Binary alloy on the honeycomb lattice, with V₁, V₂, V₃ and W

The infinite honeycomb lattice consists of the integer points (x, y) with x − y not divisible by 3, with metric R² = x² + xy + y². Each site has an occupation n = 0 or 1, and H = Σ V nᵢnⱼ + Σ W nᵢnⱼnₖ, counting each pair once, with couplings labelled by symmetry class. A solute atom has n = 1, and a host atom n = 0. W acts on every image of the triangle (1,0), (2,0), (0,1) (3 per site).

class | R² | example | pairs per site
1 | 1 | (1,0) to (0,1) | 3/2
2 | 3 | (2,0) to (0,1) | 3
3 | 4 | (−1,0) to (1,0) | 3/2

Bound the least energy per site E₀ at each concentration θ from 0 to 1, for (V₁, V₂, V₃, W) = (5, 4, 2, 1), (−3, 1, 1, 1), (12, 10, 8, −1), (10, 6, 6, −1) and (−5, 5, 3, −1).

With spatial averages θ = ⟨n⟩, P = ⟨nᵢnⱼ⟩ and T = ⟨nᵢnⱼnₖ⟩, the energy per site is E = (3/2)V₁P₁ + 3V₂P₂ + (3/2)V₃P₃ + 3WT. An inequality that holds in every state of a small cluster can be averaged over all the cluster's symmetry images. That makes it a linear constraint on these moments in any configuration, periodic or not. Below, a, b, c, … are the values on a cluster's sites, in order, and brackets give the classes of their pairs. Coexisting domains of two structures attain the chord between their points (θ, E). Kanamori's method proves a chord to be E₀ by writing E minus the chord as a sum of nonnegative terms.

For (5, 4, 2, 1), E = (15/2)P₁ + 12P₂ + 3P₃ + 3T. A search of periodic cells suggests these structures, with moments (θ, P₁, P₂, P₃, T):
I: the pure host; (0, 0, 0, 0, 0); E = 0
II: solute atoms only at (1,0), with periods (3,0), (0,3) (6-site √3×√3 cell); (1/6, 0, 0, 0, 0); E = 0
III: solute atoms only where 4x − y ≡ 1, 11 mod 12 (8-site cell); (1/4, 0, 0, 1/6, 0); E = 1/2
IV: solute atoms only where y ≡ 0 mod 3 (6-site √3×√3 cell); (1/3, 1/9, 0, 1/9, 0); E = 7/6
V: solute atoms only where 4x − y ≡ 1, 2, 4, 11 mod 12 (8-site cell); (1/2, 1/6, 1/6, 1/3, 0); E = 17/4
VI: host atoms only where x ≡ 0 mod 3 (6-site √3×√3 cell); (2/3, 4/9, 1/3, 4/9, 2/9); E = 28/3
VII: host atoms only where 4x − y ≡ 1, 11 mod 12 (8-site cell); (3/4, 1/2, 1/2, 2/3, 1/4); E = 25/2
VIII: host atoms only at (0,1), with periods (3,0), (0,3) (6-site √3×√3 cell); (5/6, 2/3, 2/3, 2/3, 1/2); E = 33/2
IX: the pure solute; (1, 1, 1, 1, 1); E = 51/2

Chord I–II is exact, as E = (15/2)P₁ + 12P₂ + 3P₃ + 3T ≥ 0.
On the regular hexagon a (1,0), b (2,0), c (0,1), d (2,1), e (0,2), f (1,2) [ab, ac, bd, ce, df, ef in class 1; ad, ae, bc, bf, cf, de in 2; af, be, cd in 3], the integer N = a+b+c+d+e+f has ⟨N⟩ = 6θ and ⟨N²⟩ = 6θ + 12P₁ + 12P₂ + 6P₃, so (N−1)(N−2) ≥ 0 gives L₁ = 1 − 6θ + 6P₁ + 6P₂ + 3P₃ ≥ 0.
Chord II–III is exact, as E − (6θ − 1) = L₁ + (3/2)P₁ + 6P₂ + 3T ≥ 0.
On the centred triangle a (1,−1), b (1,0), c (2,0), d (0,1) [ab, bc, bd in 1; ac, ad, cd in 2], N = a+b+c+d has ⟨N⟩ = 4θ and ⟨N²⟩ = 4θ + 6P₁ + 6P₂, so (N−1)(N−2) ≥ 0 gives L₂ = 1 − 4θ + 3P₁ + 3P₂ ≥ 0.
Chord III–IV is exact, as E − (8θ − 3/2) = L₁ + (1/2)L₂ + (9/2)P₂ + 3T ≥ 0.
On (2,0), (0,1), (1,2) [all pairs in class 2], (a+b+c−1)(a+b+c−2) ≥ 0 gives L₃ = 1 − 3θ + 3P₂ ≥ 0.
On the sites of L₁, N = a+b+c+d+e+f has ⟨N⟩ = 6θ and ⟨N²⟩ = 6θ + 12P₁ + 12P₂ + 6P₃, so (N−2)(N−3) ≥ 0 gives L₄ = 1 − 4θ + 2P₁ + 2P₂ + P₃ ≥ 0.
Chord IV–V is exact, as E − ((37/2)θ − 5) = (1/2)L₂ + (3/2)L₃ + 3L₄ + 3T ≥ 0.
On (1,0), (2,0), (0,1) [ab, ac in 1; bc in 2; abc in T], L₅ = ⟨(1−a)(1−b)(1−c)⟩ = 1 − 3θ + 2P₁ + P₂ − T ≥ 0.
On the centred triangle a (1,−1), b (1,0), c (2,0), d (0,1) [ab, bc, bd in class 1; abc, abd, bcd in T], L₆ = ⟨abcd + b(1−a)(1−c)(1−d)⟩ = θ − 3P₁ + 3T ≥ 0.
On the sites of L₁, N = a+b+c+d+e+f has ⟨N⟩ = 6θ and ⟨N²⟩ = 6θ + 12P₁ + 12P₂ + 6P₃, so (N−3)(N−4) ≥ 0 gives L₇ = 2 − 6θ + 2P₁ + 2P₂ + P₃ ≥ 0.
Chord V–VI is exact, as E − ((61/2)θ − 11) = (1/2)L₃ + (9/2)L₅ + (5/2)L₆ + 3L₇ ≥ 0.
On (2,0), (0,1) [in class 2], L₈ = ⟨(1−a)(1−b)⟩ = 1 − 2θ + P₂ ≥ 0.
On the sites of L₁, N = a+b+c+d+e+f has ⟨N⟩ = 6θ and ⟨N²⟩ = 6θ + 12P₁ + 12P₂ + 6P₃, so (N−4)(N−5) ≥ 0 gives L₉ = 10 − 24θ + 6P₁ + 6P₂ + 3P₃ ≥ 0.
Chord VI–VII is exact, as E − (38θ − 16) = (9/2)L₅ + (5/2)L₆ + (3/2)L₈ + L₉ ≥ 0.
On the sites of L₅, ⟨b(1−a)(1−c) + c(1−a)(1−b)⟩ = 2θ − 2P₁ − 2P₂ + 2T, so L₁₀ = θ − P₁ − P₂ + T ≥ 0.
Chord VII–VIII is exact, as E − (48θ − 47/2) = (9/2)L₅ + 9L₈ + L₉ + (15/2)L₁₀ ≥ 0.
On (−1,0), (1,0) [in class 3], L₁₁ = ⟨(1−a)(1−b)⟩ = 1 − 2θ + P₃ ≥ 0.
Chord VIII–IX is exact, as E − (54θ − 57/2) = (21/2)L₅ + 15L₈ + (27/2)L₁₀ + 3L₁₁ ≥ 0.

The formation energies E − (51/2)θ are −17/4 (II), −47/8 (III), −22/3 (IV), −17/2 (V), −23/3 (VI), −53/8 (VII) and −19/4 (VIII). A linear program at fixed θ also bounds E₀, starting from the range that the one-site moment leaves each term alone (Fréchet's inequalities). The table gives its bound at the θ of II, III, IV, V, VI, VII and VIII as larger clusters are admitted, and the worst gap there, relative to the 7/4 by which V beats a random arrangement with the same θ, which has E = 6.

θ | 1/6 | 1/4 | 1/3 | 1/2 | 2/3 | 3/4 | 5/6 | gap
each term alone (Fréchet) | 0 | 0 | 0 | 0 | 15/2 | 12 | 33/2 | 243%
plus L on ≤ 3 sites | 0 | 0 | 0 | 13/4 | 15/2 | 12 | 33/2 | 105%
plus L on ≤ 4 sites | 0 | 0 | 5/6 | 13/4 | 9 | 12 | 33/2 | 57%
plus L on ≤ 6 sites | 0 | 1/2 | 7/6 | 17/4 | 28/3 | 25/2 | 33/2 | 0

For (−3, 1, 1, 1), E = −(9/2)P₁ + 3P₂ + (3/2)P₃ + 3T. The candidates are:
I: θ = 0, E = 0
X: solute atoms only at (0,1), (1,3), with periods (2,2), (−2,4) (8-site 2×2 cell); (1/4, 1/12, 0, 0, 0); E = −3/8
XI: solute atoms only where x − y ≡ 1, 2 mod 6 (4-site cell); (1/2, 1/3, 1/6, 0, 1/6); E = −1/2
VI: θ = 2/3, E = 1/3
XII: host atoms only at (0,1), (1,3), with periods (2,2), (−2,4) (8-site 2×2 cell); (3/4, 7/12, 1/2, 1/2, 5/12); E = 7/8
VIII: θ = 5/6, E = 3/2
IX: θ = 1, E = 3

On (1,0), (2,0), (0,1) [bc in class 2; abc in T], L₁₂ = ⟨bc(1−a)⟩ = P₂ − T ≥ 0.
Chord I–X is exact, as E + (3/2)θ = (3/2)L₆ + (3/2)L₁₂ + (3/2)P₂ + (3/2)P₃ ≥ 0.
On the regular hexagon a (1,0), b (2,0), c (0,1), d (2,1), e (0,2), f (1,2), add these lines, whose means follow the arrows:
  −(a + b + c + d + e + f) → −6θ
  ab + ac + bd + ce + df + ef → 6P₁
  ad + ae + bc + bf + cf + de → 6P₂
  af + be + cd → 3P₃
  −(abc + abd + ace + bdf + cef + def) → −6T
Over 2⁶ states the least sum is −1, so L₁₃ = 1 − 6θ + 6P₁ + 6P₂ + 3P₃ − 6T ≥ 0.
Chord X–XI is exact, as E − (−(1/2)θ − 1/4) = 2L₆ + (3/2)L₁₂ + (1/4)L₁₃ + (3/4)P₃ ≥ 0.
On the sites of L₂, N = a−b+c+d has ⟨N⟩ = 2θ and ⟨N²⟩ = 4θ − 6P₁ + 6P₂, so (N−1)(N−2) ≥ 0 gives L₁₄ = 1 − θ − 3P₁ + 3P₂ ≥ 0.
On the sites of L₁₃, add:
  −(a + b + c + d + e + f) → −6θ
  −(ab + ac + bd + ce + df + ef) → −6P₁
  af + be + cd → 3P₃
  abc + abd + ace + bdf + cef + def → 6T
Over 2⁶ states the least sum is −4, so L₁₅ = 4 − 6θ − 6P₁ + 3P₃ + 6T ≥ 0.
Chord XI–VI is exact, as E − (5θ − 3) = (1/2)L₃ + (1/2)L₁₄ + (1/2)L₁₅ ≥ 0.
Chord VI–XII is exact, as E − ((13/2)θ − 4) = (3/2)L₈ + (1/2)L₁₄ + (1/2)L₁₅ ≥ 0.
On (1,0), (2,0), (0,1) [ab, ac in class 1; abc in T], L₁₆ = ⟨a(1−b)(1−c)⟩ = θ − 2P₁ + T ≥ 0.
Chord XII–VIII is exact, as E − ((15/2)θ − 19/4) = 3L₈ + (3/4)L₁₁ + (1/4)L₁₅ + (3/2)L₁₆ ≥ 0.
Chord VIII–IX is exact, as E − (9θ − 6) = (9/2)L₈ + (3/2)L₁₀ + (3/2)L₁₁ + (3/2)L₁₆ ≥ 0.
The formation energies E − 3θ are −9/8 (X), −2 (XI), −5/3 (VI), −11/8 (XII) and −1 (VIII).

For (12, 10, 8, −1), E = 18P₁ + 30P₂ + 12P₃ − 3T. The candidates are:
I: θ = 0, E = 0
II: θ = 1/6, E = 0
X: θ = 1/4, E = 3/2
IV: θ = 1/3, E = 10/3
XI: θ = 1/2, E = 21/2
VI: θ = 2/3, E = 68/3
XII: θ = 3/4, E = 121/4
VIII: θ = 5/6, E = 77/2
IX: θ = 1, E = 57

Chord I–II is exact, as E = 3L₁₂ + 18P₁ + 27P₂ + 12P₃ ≥ 0.
Chord II–X is exact, as E − (18θ − 3) = 3L₁ + 3L₁₂ + 9P₂ + 3P₃ ≥ 0.
Chord X–IV is exact, as E − (22θ − 4) = (7/2)L₁ + 2L₆ + 6L₁₂ + (1/2)L₁₃ ≥ 0.
Chord IV–XI is exact, as E − (43θ − 11) = (21/2)L₄ + 2L₆ + 6L₁₂ + (1/2)L₁₃ ≥ 0.
On the centred triangle a (1,−1), b (1,0), c (2,0), d (0,1) [ab, bc, bd in 1; ac, ad, cd in 2; abc, abd, bcd in T], L₁₇ = ⟨acd(1−b) + (1−a)(1−b)(1−c)(1−d)⟩ = 1 − 4θ + 3P₁ + 3P₂ − 3T ≥ 0.
Chord XI–VI is exact, as E − (73θ − 26) = 9L₇ + L₁₄ + L₁₅ + 3L₁₇ ≥ 0.
Chord VI–XII is exact, as E − (91θ − 38) = 18L₅ + L₁₄ + 4L₁₅ + 3L₁₇ ≥ 0.
Chord XII–VIII is exact, as E − (99θ − 44) = 15L₅ + 15L₈ + 6L₁₁ + 2L₁₅ ≥ 0.
Chord VIII–IX is exact, as E − (111θ − 54) = 15L₅ + 27L₈ + 12L₁₀ + 12L₁₁ ≥ 0.
The formation energies E − 57θ are −19/2 (II), −51/4 (X), −47/3 (IV), −18 (XI), −46/3 (VI), −25/2 (XII) and −9 (VIII).

For (10, 6, 6, −1), E = 15P₁ + 18P₂ + 9P₃ − 3T. The candidates are:
I: θ = 0, E = 0
II: θ = 1/6, E = 0
X: θ = 1/4, E = 5/4
IV: θ = 1/3, E = 8/3
XI: θ = 1/2, E = 15/2
XIII: host atoms only at (−1,0), (0,1), (0,2), (1,3), with periods (3,−3), (3,3) (12-site cell); (2/3, 4/9, 7/18, 1/3, 5/18); E = 95/6
XII: θ = 3/4, E = 21
VIII: θ = 5/6, E = 53/2
IX: θ = 1, E = 39

Chord I–II is exact, as E = 3L₁₂ + 15P₁ + 15P₂ + 9P₃ ≥ 0.
Chord II–X is exact, as E − (15θ − 5/2) = (5/2)L₁ + 3L₁₂ + (3/2)P₃ ≥ 0.
Chord X–IV is exact, as E − (17θ − 3) = 2L₁ + L₆ + L₁₃ ≥ 0.
Chord IV–XI is exact, as E − (29θ − 7) = 6L₄ + L₆ + L₁₃ ≥ 0.
Chord XI–XIII is exact, as E − (50θ − 35/2) = 6L₇ + (3/2)L₁₁ + (1/2)L₁₅ + 2L₁₇ ≥ 0.
Chord XIII–XII is exact, as E − (62θ − 51/2) = 12L₅ + (3/2)L₁₁ + (5/2)L₁₅ + 2L₁₇ ≥ 0.
Chord XII–VIII is exact, as E − (66θ − 57/2) = 12L₅ + 6L₈ + (9/2)L₁₁ + (3/2)L₁₅ ≥ 0.
Chord VIII–IX is exact, as E − (75θ − 36) = 12L₅ + 15L₈ + 9L₁₀ + 9L₁₁ ≥ 0.
The formation energies E − 39θ are −13/2 (II), −17/2 (X), −31/3 (IV), −12 (XI), −61/6 (XIII), −33/4 (XII) and −6 (VIII).

For (−5, 5, 3, −1), E = −(15/2)P₁ + 15P₂ + (9/2)P₃ − 3T. The candidates are:
I: θ = 0, E = 0
X: θ = 1/4, E = −5/8
XI: θ = 1/2, E = −1/2
XII: θ = 3/4, E = 33/8
IX: θ = 1, E = 9

Chord I–X is exact, as E + (5/2)θ = (5/2)L₆ + (21/2)L₁₂ + (9/2)P₂ + (9/2)P₃ ≥ 0.
Chord X–XI is exact, as E − ((1/2)θ − 3/4) = 4L₆ + (21/2)L₁₂ + (3/4)L₁₃ + (9/4)P₃ ≥ 0.
Chord XI–XII is exact, as E − ((37/2)θ − 39/4) = (15/4)L₁₁ + (7/2)L₁₄ + (1/4)L₁₅ + (3/2)L₁₇ ≥ 0.
Chord XII–IX is exact, as E − ((39/2)θ − 21/2) = (3/2)L₈ + (9/2)L₁₁ + (7/2)L₁₄ + L₁₇ ≥ 0.
The formation energies E − 9θ are −23/8 (X), −5 (XI) and −21/8 (XII).

The searches whose results were kept took 0.3 s, with candidate clusters and inequalities already listed.